Which of P, Q, G, T1 and T2 are needed: two C–H σ bonds and one C–O σ bond of 1,2-dioxetane with its C2–H7 and C2–H8 bonds stretched to 1.90 Å

1,2-dioxetane (C₂H₄O₂, SMILES C1COO1, with its heavy atoms numbered from the left), with its C2–H7 and C2–H8 bonds stretched from 1.09 to 1.90 Å. Bond lengths in Å: C2–O3 1.44. We keep 6 electrons in 6 atom-centred combinations of RHF/6-31G orbitals, and freeze the other 26. They are 1 = sp(C2→O3), 2 = sp(O3→C2), 3 = sp(C2→H8), 4 = s(H8), 5 = sp(C2→H7), 6 = s(H7).

H = Σ h_pq E_pq + ½ Σ (pq|rs)(E_pq E_rs − δ_qr E_ps), where E_pq = a_p†a_q + b_p†b_q, and a and b annihilate up and down electrons. Our bounds are for this finite model, defined by these rounded integrals, with h_pq = h_qp, (pq|rs) = (qp|rs) = (rs|pq) and all others zero. Repulsion integrals under 5 were replaced by their mean field. All energies are in millihartree.
h11 = −2616, h22 = −2656, h33 = −2488, h44 = −1705, h55 = −2488, h66 = −1705, h12 = −491, h13 = −90, h14 = −2, h15 = −90, h16 = −2, h23 = −21, h24 = −2, h25 = −21, h26 = −2, h34 = −88, h35 = −87, h36 = −22, h45 = −22, h46 = −9, h56 = −88
(11|11) = 749, (11|22) = 511, (11|33) = 587, (11|44) = 262, (11|55) = 587, (11|66) = 262, (22|22) = 1030, (22|33) = 367, (22|44) = 210, (22|55) = 367, (22|66) = 210, (33|33) = 691, (33|44) = 333, (33|55) = 545, (33|66) = 251, (44|44) = 657, (44|55) = 251, (44|66) = 167, (55|55) = 691, (55|66) = 333, (66|66) = 657
(12|12) = 16, (13|13) = 55, (15|15) = 55, (34|34) = 8, (35|35) = 48, (56|56) = 8
(11|12) = 30, (11|13) = 23, (11|14) = 6, (11|15) = 23, (11|16) = 6, (11|34) = −21, (11|35) = −11, (11|36) = 7, (11|45) = 7, (11|56) = −21, (22|12) = 15, (22|13) = 25, (22|15) = 25, (22|23) = −30, (22|24) = −7, (22|25) = −30, (22|26) = −7, (22|34) = −14, (22|35) = −27, (22|36) = 9, (22|45) = 9, (22|56) = −14, (33|13) = 20, (33|15) = −19, (33|16) = 5, (33|23) = 11, (33|25) = 8, (33|34) = −9, (33|35) = 23, (33|36) = 8, (33|56) = −19, (44|13) = 8, (44|15) = −11, (44|35) = 11, (44|45) = −10, (55|13) = −19, (55|14) = 5, (55|15) = 20, (55|23) = 8, (55|25) = 11, (55|34) = −19, (55|35) = 23, (55|45) = 8, (55|56) = −9, (66|13) = −11, (66|15) = 8, (66|35) = 11, (66|36) = −10
(12|13) = 6, (12|15) = 6, (12|35) = −6

We want the energy E of the lowest singlet to within 1.5. In which order should the standard conditions be added, and which make others redundant? The variational 2-RDM (two-electron reduced density matrix) lower bound, or bootstrap, is a semidefinite program. Its unknowns are the one- and two-body moments (expectation values), and it minimizes ⟨H⟩ under conditions that the true state meets. The moments that it finds, the minimizer, need not be those of any state. They can be taken real, and averaged over spin rotations. They obey the sum rules ⟨N⟩ = 6, ⟨E_pq N⟩ = 6⟨E_pq⟩ and ⟨S²⟩ = 0, with ⟨b_p†a_q S₊⟩ = 0 since S₊ = Σ a_p†b_p annihilates a singlet. The usual conditions are ⟨O†O⟩ ≥ 0 for every O that removes two electrons (the P condition), adds two (Q) or moves one (G), and each splits into a singlet and a triplet block by the spin of O. We start with Q alone. We leave aside doublet T2, which is by far the largest block. At each step we try several further conditions, and keep the cheapest that meets the target, or else the cheapest that gains at least half as much as the best.

For orbital 1, say, α1 = a1†a1, β1 = b1†b1, α1′ = 1 − α1, n1 = E11, m1 = 2 − n1, q1 = n1 − 1, S1 is its spin, and s1 projects on single occupation. A configuration lists the number of electrons in each orbital. The upper bound comes from a trial state, here the lowest singlet eigenvector, at −9650.635. Its main configurations, with their weights rounded down, are 111111 28.7%, 021111 19.3%, 111120 5.1%, 112011 5.1%, 201111 4.8%, 110211 4.4%. Numbers are computed in floating point unless they are called proved. Proved bounds are rounded outwards. Unproved energies and gains can be off by 1 in their last digit, as we round them so that they add up. Working uses the printed numbers, an expectation value given without working uses the unrounded moments, and a 0 may be a small number rounded.

Step 1. Q alone gives −10711.997, which leaves a gap of 1061.362. We show a few of the moments, rounded, in units of 10⁻³. We mostly pick ones that differ a lot from the trial state's, or that a test below depends on.
moment | meaning | trial state | minimizer
s1 | sp(C2→O3) singly occupied | 538 | 1948
S1·S4 | spin correlation of sp(C2→O3) and s(H8) | −14 | −681
S1·S6 | spin correlation of sp(C2→O3) and s(H7) | −14 | −681
S3·S4 | spin correlation of sp(C2→H8) and s(H8) | −533 | −2
E21 | an electron from sp(C2→O3) to sp(O3→C2) | 938 | 1346
E63 | an electron from sp(C2→H8) to s(H7) | −7 | 448
E21m1 | an electron from sp(C2→O3) to sp(O3→C2), times holes in sp(C2→O3) | 627 | 9
Against the trial state, the minimizer changes the terms of H that move no electrons by −963.88. Among the others, it saves most on moving an electron from sp(C2→O3) to sp(O3→C2) (−317.52).

To find the numbered tests, we scan thousands of simple inequalities at the minimizer, and pick a few that it breaks, favouring short ones with a large estimated gain.

(1) This tests the amplitude for moving an electron from sp(C2→O3) to sp(O3→C2) with the P operators u = a1b1 and v = a1b2.
⟨u†u⟩ = ⟨α1β1⟩ = −956, which is already impossible
⟨v†v⟩ = ⟨α1β2⟩ = −471, which is already impossible
⟨u†v⟩ = ⟨b2†b1α1⟩ = 669
For O = u − v, ⟨O†O⟩ = −956 + (−471) − 2(669) = −2765, which is impossible. The trial state gives 48.

Erdahl's T1 condition is ⟨O†O + OO†⟩ ≥ 0 for any sum O of products of three annihilators. The three-body terms cancel. T2 is like T1, but for products of a creator followed by two annihilators. Doublet or quartet limits O to that spin.
A condition's cost is its number of Lagrange multipliers: one for an equation or inequality, and r(r + 1)/2 for each spin block with r rows, which makes 2034 for P, Q and G. Its least eigenvalue is that of its matrix at the current minimizer, in the moments' units, with a row for each distinct product of operators. Its gain is the rise in the bound when we add it and solve again.
condition | cost | least eigenvalue | gain
singlet P | 231 | −1911 | 825.054
triplet P | 120 | −480 | 321.483
singlet G | 666 | −5697 | 1041.317
triplet G | 666 | −2854 | 849.472
doublet T1 | 2485 | −1931 | 1023.301
quartet T1 | 210 | −500 | 344.024
quartet T2 | 4095 | −2906 | 1002.922
We keep singlet P, and the gap falls to 236.308.

Step 2.
moment | meaning | trial state | minimizer
s4 | s(H8) singly occupied | 745 | 844
q3q6 | excess electrons in sp(C2→H8) times excess electrons in s(H7) | 16 | 932
q4q5 | excess electrons in s(H8) times excess electrons in sp(C2→H7) | 16 | 932
q4q6 | excess electrons in s(H8) times excess electrons in s(H7) | −25 | −927
E53 | an electron from sp(C2→H8) to sp(C2→H7) | 193 | 22

(2) This tests a diagonal element of T1 on s(H8) and s(H7), with u = a4b4a6, writing (u,v) for ⟨u†v + vu†⟩.
(u,u) = ⟨α4β4α6 + α4′β4′α6′⟩ = ⟨1 − α4 − β4 − α6 + α4β4 + α4α6 + β4α6⟩ = 1000 − 464 − 464 − 464 + 42 + (−28) + (−8) = −386, which is impossible. The trial state gives 115.

(3) This tests the spins and occupations of sp(C2→H8), s(H8) and s(H7) with the T2 operators u = a3†a4a6, v = b3†b4a6 and w = b5†b4a6.
(u,u) = ⟨α3′α4α6 + α3α4′α6′⟩ = ⟨α3 − α3α4 − α3α6 + α4α6⟩ = 538 − 52 − 424 + (−28) = 34
(v,v) = ⟨β3′β4α6 + β3β4′α6′⟩ = ⟨β3 − β3β4 − β3α6 + β4α6⟩ = 538 − 52 − 544 + (−8) = −66, which is already impossible
(w,w) = ⟨β4β5′α6 + β4′β5α6′⟩ = ⟨β5 − β4β5 + β4α6 − β5α6⟩ = 538 − 424 + (−8) − 334 = −228, which is already impossible
(u,v) = ⟨a3†b4†b3a4⟩ = 281
(u,w) = ⟨a4†b5†b4a3⟩ = 47
(v,w) = ⟨b5†b3 − b5†b3β4 − b5†b3α6⟩ = 11 − (−119) − (−72) = 202
For O = u − v + w, (O,O) = 34 + (−66) + (−228) − 2(281) + 2(47) − 2(202) = −1132, which is impossible. The trial state gives 370.

condition | cost | least eigenvalue | gain
triplet P | 120 | −278 | 55.475
singlet G | 666 | −1111 | 222.400
triplet G | 666 | −234 | 61.954
doublet T1 | 2485 | −466 | 219.181
quartet T1 | 210 | −325 | 100.069
quartet T2 | 4095 | −568 | 220.138
We keep singlet G, and the gap falls to 13.908.

Step 3.
moment | meaning | trial state | minimizer
S1·S2 | spin correlation of sp(C2→O3) and sp(O3→C2) | −401 | −424
S3·S5 | spin correlation of sp(C2→H8) and sp(C2→H7) | 6 | 78
S4·S6 | spin correlation of s(H8) and s(H7) | −10 | 62
E53² | a pair from sp(C2→H8) to sp(C2→H7) | 22 | 5
E64E35 | electrons from s(H8) to s(H7) and from sp(C2→H7) to sp(C2→H8) | −404 | −316

(4) This tests the amplitude for moving two electrons from s(H8) and sp(C2→H7) to sp(C2→H8) and s(H7) with the T2 operators u = b5†a5a6, v = b4†a3a4 and w = b3†a4a5.
(u,u) = ⟨α5β5′α6 + α5′β5α6′⟩ = ⟨β5 − α5β5 + α5α6 − β5α6⟩ = 518 − 155 + 9 − 372 = 0
(v,v) = ⟨α3α4β4′ + α3′α4′β4⟩ = ⟨β4 + α3α4 − α3β4 − α4β4⟩ = 484 + 9 − 372 − 110 = 11
(w,w) = ⟨β3′α4α5 + β3α4′α5′⟩ = ⟨β3 − β3α4 − β3α5 + α4α5⟩ = 518 − 372 − 230 + 230 = 146
(u,v) = 0
(u,w) = ⟨a6†b3†b5a4⟩ = 54
(v,w) = ⟨a5†b4†b3a3⟩ = 48
For O = 3u + 2v − w, (O,O) = 9(0) + 4(11) + 146 + 12(0) − 6(54) − 4(48) = −326, which is impossible. The trial state gives 93.

(5) An odd number of electrons in sp(O3→C2) leaves a net spin. With Y = q2 and T = 2 S1 + S2, Y + 2Tz is odd, so its square is at least 1, and averaging over rotations gives 3Y² + 4T² ≥ 3.
⟨Y²⟩ = ⟨1 − s2⟩ = 1000 − 568 = 432
⟨T²⟩ = ⟨3 s1 + ¾ s2 + 4 S1·S2⟩ = 3(559) + ¾(568) + 4(−424) = 407
⟨3Y² + 4T² − 3⟩ = 3(432) + 4(407) − 3000 = −76, which is impossible. The trial state gives 39.

condition | cost | least eigenvalue | gain
triplet P | 120 | −1.7 | 0.326
triplet G | 666 | −71 | 6.777
doublet T1 | 2485 | −53 | 12.065
quartet T1 | 210 | −4.1 | 0.813
quartet T2 | 4095 | −70 | 11.837
The last addition has cut the gain of triplet P from 55.475 to 0.326. We keep triplet G, and the gap falls to 7.131.

Step 4. The unit is now 10⁻⁴.
moment | meaning | trial state | minimizer
s4 | s(H8) singly occupied | 7450 | 7499
S1·S2 | spin correlation of sp(C2→O3) and sp(O3→C2) | −4011 | −4079
S3·S5 | spin correlation of sp(C2→H8) and sp(C2→H7) | 60 | 162
S4·S6 | spin correlation of s(H8) and s(H7) | −99 | −18
E53 | an electron from sp(C2→H8) to sp(C2→H7) | 1928 | 1978
Against the trial state, the minimizer changes the terms of H that move no electrons by −9.92. Among the others, it saves most on moving an electron from sp(C2→H8) to sp(C2→H7) (−1.11), then a pair from sp(C2→O3) to sp(C2→H8) (−0.57), then a pair from sp(C2→O3) to sp(C2→H7) (−0.57).

(6) This tests the spins and occupations of sp(C2→O3), sp(O3→C2) and sp(C2→H8) with the T2 operators u = b1†a1a2, v = b3†a2a3 and w = b5†a2a5.
(u,u) = ⟨α1β1′α2 + α1′β1α2′⟩ = ⟨β1 − α1β1 + α1α2 − β1α2⟩ = 3620 − 895 + 9 − 2728 = 6
(v,v) = ⟨α2α3β3′ + α2′α3′β3⟩ = ⟨β3 + α2α3 − α2β3 − α3β3⟩ = 5152 + 3242 − 3392 − 1556 = 3446
(w,w) = ⟨α2α5β5′ + α2′α5′β5⟩ = ⟨β5 + α2α5 − α2β5 − α5β5⟩ = 5152 + 3242 − 3392 − 1556 = 3446
(u,v) = ⟨a1†b3†b1a3⟩ = −156
(u,w) = ⟨a1†b5†b1a5⟩ = −156
(v,w) = ⟨−a3†b5†b3a5⟩ = 108
For O = 20u + v + w, (O,O) = 400(6) + 3446 + 3446 + 40(−156) + 40(−156) + 2(108) = −2972, which is impossible. The trial state gives 6756.

(7) This tests the amplitude for moving an electron from s(H8) to sp(C2→H7) with the T1 operators u = a3a4b4, v = a3a4b5 and w = b3a4a5.
(u,u) = ⟨α3α4β4 + α3′α4′β4′⟩ = ⟨1 − α3 − α4 − β4 + α3α4 + α3β4 + α4β4⟩ = 42
(v,v) = ⟨α3α4β5 + α3′α4′β5′⟩ = ⟨1 − α3 − α4 − β5 + α3α4 + α3β5 + α4β5⟩ = 50
(w,w) = ⟨β3α4α5 + β3′α4′α5′⟩ = ⟨1 − β3 − α4 − α5 + β3α4 + β3α5 + α4α5⟩ = 3456
(u,v) = ⟨−b5†b4 + b5†b4α3 + b5†b4α4⟩ = 25
(u,w) = ⟨−a5†b3†b4a3⟩ = −412
(v,w) = ⟨−a3†b5†b3a5⟩ = 108
For O = 8u − 4v + w, (O,O) = 64(42) + 16(50) + 3456 − 64(25) + 16(−412) − 8(108) = −2112, which is impossible. The trial state gives 1097.

condition | cost | least eigenvalue | gain
triplet P | 120 | −0.83 | 0.000
doublet T1 | 2485 | −100 | 5.607
quartet T1 | 210 | −27 | 0.437
quartet T2 | 4095 | −84 | 5.371
We keep doublet T1, and the gap falls to 1.524.

Step 5.
moment | meaning | trial state | minimizer
S2·S3 | spin correlation of sp(O3→C2) and sp(C2→H8) | −137 | −164
S2·S4 | spin correlation of sp(O3→C2) and s(H8) | 109 | 134
S2·S5 | spin correlation of sp(O3→C2) and sp(C2→H7) | −137 | −164
E31 | an electron from sp(C2→O3) to sp(C2→H8) | 456 | 459
E51 | an electron from sp(C2→O3) to sp(C2→H7) | 456 | 459

condition | cost | least eigenvalue | gain
triplet P | 120 | −1.1 | 0.001
quartet T1 | 210 | −1.4 | 0.007
quartet T2 | 4095 | −6.5 | 0.376
We keep quartet T2, and the gap falls to 1.148.

That meets the target. Have later blocks made earlier ones redundant? We try without each, as long as one of P, Q and G stays whole to keep the moments bounded.
without | cost saved | gap
singlet Q | 231 | 1.733
triplet Q | 120 | 1.148
singlet P | 231 | 1.333
singlet G | 666 | 14.282
triplet G | 666 | 1.445
doublet T1 | 2485 | 1.760
quartet T2 | 4095 | 1.524
We drop triplet G, the most costly that the target can spare.

without | cost saved | gap
singlet P | 231 | 1.798
singlet G | 666 | 14.599
doublet T1 | 2485 | 2.071
quartet T2 | 4095 | 1.843
The target needs each of these.

T2′ extends T2 by letting each of its two squares add its own single annihilators, on any of the same orbitals, to O.
We are left with singlet Q, triplet Q, singlet P, singlet G, doublet T1 and quartet T2, which cost 7828 and leave 1.445. For comparison, P, Q and G leave 7.131, and all nine blocks leave 1.142. Adding all of T2′ to those, at a cost of 30201, would leave 0.168.

For the conditions that we kept, the Lagrange multipliers write H as a constant plus terms with nonnegative expectation values (a sum-of-squares certificate, too long to print). Rounding them and the trial state, checking in exact arithmetic and rounding the result outwards proves −9652.081 ≤ E ≤ −9650.634.
Evaluating the certificate in the trial state shows where the remaining gap is, rounded so as to add up: 0.094 in singlet Q, 0.076 in singlet P, 0.379 in singlet G, 0.388 in doublet T1 and 0.508 in quartet T2. The other condition has under 0.001.